Is there a gap in a qutrit chain with the moves 01 ↔ 21, 02 ↔ 10 and 11 ↔ 20?

Each site of an infinite chain has the states |0⟩, |1⟩, |2⟩, and H = Σhᵢ, where hᵢ acts on 2 consecutive sites as P₁ + P₂ + P₃ + 2P₄, with orthogonal projectors on
P₁: 3|01⟩ − 2|21⟩
P₂: 3|02⟩ − 2|10⟩
P₃: |11⟩ + 3|20⟩
P₄: the span of |12⟩, |22⟩
Bound Δ, the infimum of the positive spectrum over all finite defects and domain walls between zero-energy states.

All bounds are rounded outwards (lower ones down, upper ones up). The percentage width comes from the printed bounds, as does the percentage after “at least”, which is rounded down.

Up to period 3, the repeating pattern on which no term acts is 0.

Upper bounds. H maps a finite defect in such patterns only to other shapes and positions of it, and any positive level among these is at least Δ (z is the Bloch phase per step, tried at ±1). A search of hundreds of defects for low levels gave this example:
- …000 10102 000… reaches more than 1000 shapes. Keeping 3, 10, 40, 200, 1000 of them, always adding the narrowest neighbour (widths up to 5, 5, 5, 6, 7), and minimizing ⟨H²⟩/⟨H⟩, which ignores zero modes, gives Δ ≤ 2.43, 0.543, 0.423, 0.394, 0.392, the last at z = −1.

On 3 sites, h₁+h₂ splits the strings on which it acts into connected classes:
001 021 101 121: [[9,−6,0,0], [−6,13,−6,0], [0,−6,13,−6], [0,0,−6,30]]/13, characteristic polynomial 2197x⁴ − 10985x³ + 17485x² − 9867x + 1458, eigenvalues 0.226, 0.780, 1.52, 2.47
002 010 112 202 210: [[90,−60,0,0,0], [−60,130,0,0,−60], [0,0,273,39,0], [0,0,39,207,−60], [0,−60,0,−60,80]]/130, eigenvalues 0.0883, 0.566, 1.38, 1.70, …
011 020 100 211 220: [[103,39,0,−60,0], [39,207,−60,0,0], [0,−60,40,0,0], [−60,0,0,53,39], [0,0,0,39,377]]/130, characteristic polynomial 4225x⁵ − 25350x⁴ + 48490x³ − 32565x² + 5281x − 162, eigenvalues 0.0399, 0.176, 1.02, 1.83, …
012 212: [[35,−6], [−6,30]]/13, eigenvalues 2, 3
022 102 110 200: [[350,−60,0,0], [−60,130,−60,0], [0,−60,53,39], [0,0,39,117]]/130, characteristic polynomial 845x⁴ − 4225x³ + 6229x² − 2957x + 144, eigenvalues 0.0548, 0.894, 1.24, 2.82
111 120 201 221: [[26,39,39,0], [39,377,0,0], [39,0,207,−60], [0,0,−60,300]]/130, characteristic polynomial 1300x⁴ − 9100x³ + 20737x² − 15825x + 1422, eigenvalues 0.103, 1.42, 2.54, 2.93
122 (and 1 more with this spectrum): 4

A short certificate, checked exactly, is M = 0.15{h₁,h₂} + 0.55{h₂,h₃} + 0.3{h₃,h₄} + 0.4{h₁,h₃} + 0.6{h₂,h₄} + {h₁,h₄} + ΣᵢΣ_P aᵢ(P) g(P) Pᵢ ≥ 0, where h = Σg(P) P:
projector | g | a₁, a₂, a₃, a₄ | g − Σa
P₁ | 1 | 0.05, 0.15, 0.5, 0.16 | 0.14
P₂ | 1 | 0.1, 0.4, 0.3, 0.06 | 0.14
P₃ | 1 | 0.03, 0.3, 0.48, 0.05 | 0.14
P₄ | 2 | 0.5, 0.8, 0.4, 0.16 | 0.14
The anticommutators have total weight 1 at each distance up to 3, as in H², and farther terms commute and have products ≥ 0. So the translates of M add up to at most H² − 0.14H, and Δ ≥ 0.14.

Lower bounds. Let εₘ be the least nonzero level of m consecutive terms with open ends. Terms more than 1 apart commute, so their products are ≥ 0, and ‖h‖ ≤ 2. Squaring the block and adding its translates, as Knabe did, then gives Δ ≥ (mεₘ − 2)/(m − 1), which no length below makes positive. More flexibly, a semidefinite program makes Σᵢⱼhᵢhⱼ/(m − |i − j|) − γΣhᵢ/m + Y⊗1 − 1⊗Y ≥ 0 on the block, where Y acts on the excited states of m − 1 terms, within each class of strings that they connect. Over all translates Y cancels and only distant products are missing, so H² ≥ γH and Δ ≥ γ.
m | largest matrix | εₘ ≥ | in the class of | unknowns in Y | γ | seconds
2 | 5 | 0.0399 | 011 | 5 | fails (≈ −1.1) | 0.03
3 | 22 | 0.0825 | 0022 | 65 | 0.226 | 0.09
4 | 121 | 0.1285 | 00001 | 743 | 0.342 | 1
5 | 364 | 0.1291 | 000002 | – | not run | 0.1

What mattered at m = 4. Each version of that inequality is limited by a worst block state (uncertified), whose products at distance 0, 1, … add up to about the best γ, in units of its energy. With Y = 0 it has 39, 45, 11, 5% of its energy on successive terms, whereas Y forces equal shares.
version | % of its energy in the leading parts of h | products by distance | γ
Y = 0 | P₃: 48, P₂: 47, P₁: 3, P₄: 2 | 1.018, −1.222, 0.062, 0.004 | none
no products beyond distance 1 | P₃: 42, P₁: 21, P₄: 21, P₂: 16 | 1.209, −1.278 | none
full | P₂: 43, P₁: 38, P₃: 14, P₄: 5 | 1.045, −1.027, 0.284, 0.041 | 0.342

So 0.342 ≤ Δ ≤ 0.392, a width of 13% of the upper bound. The level ε₅ ≤ 0.1292, with 34, 42, 16, 8, <1% of its energy on successive terms, lies at least 62% below Δ: the ends put it inside the bulk gap.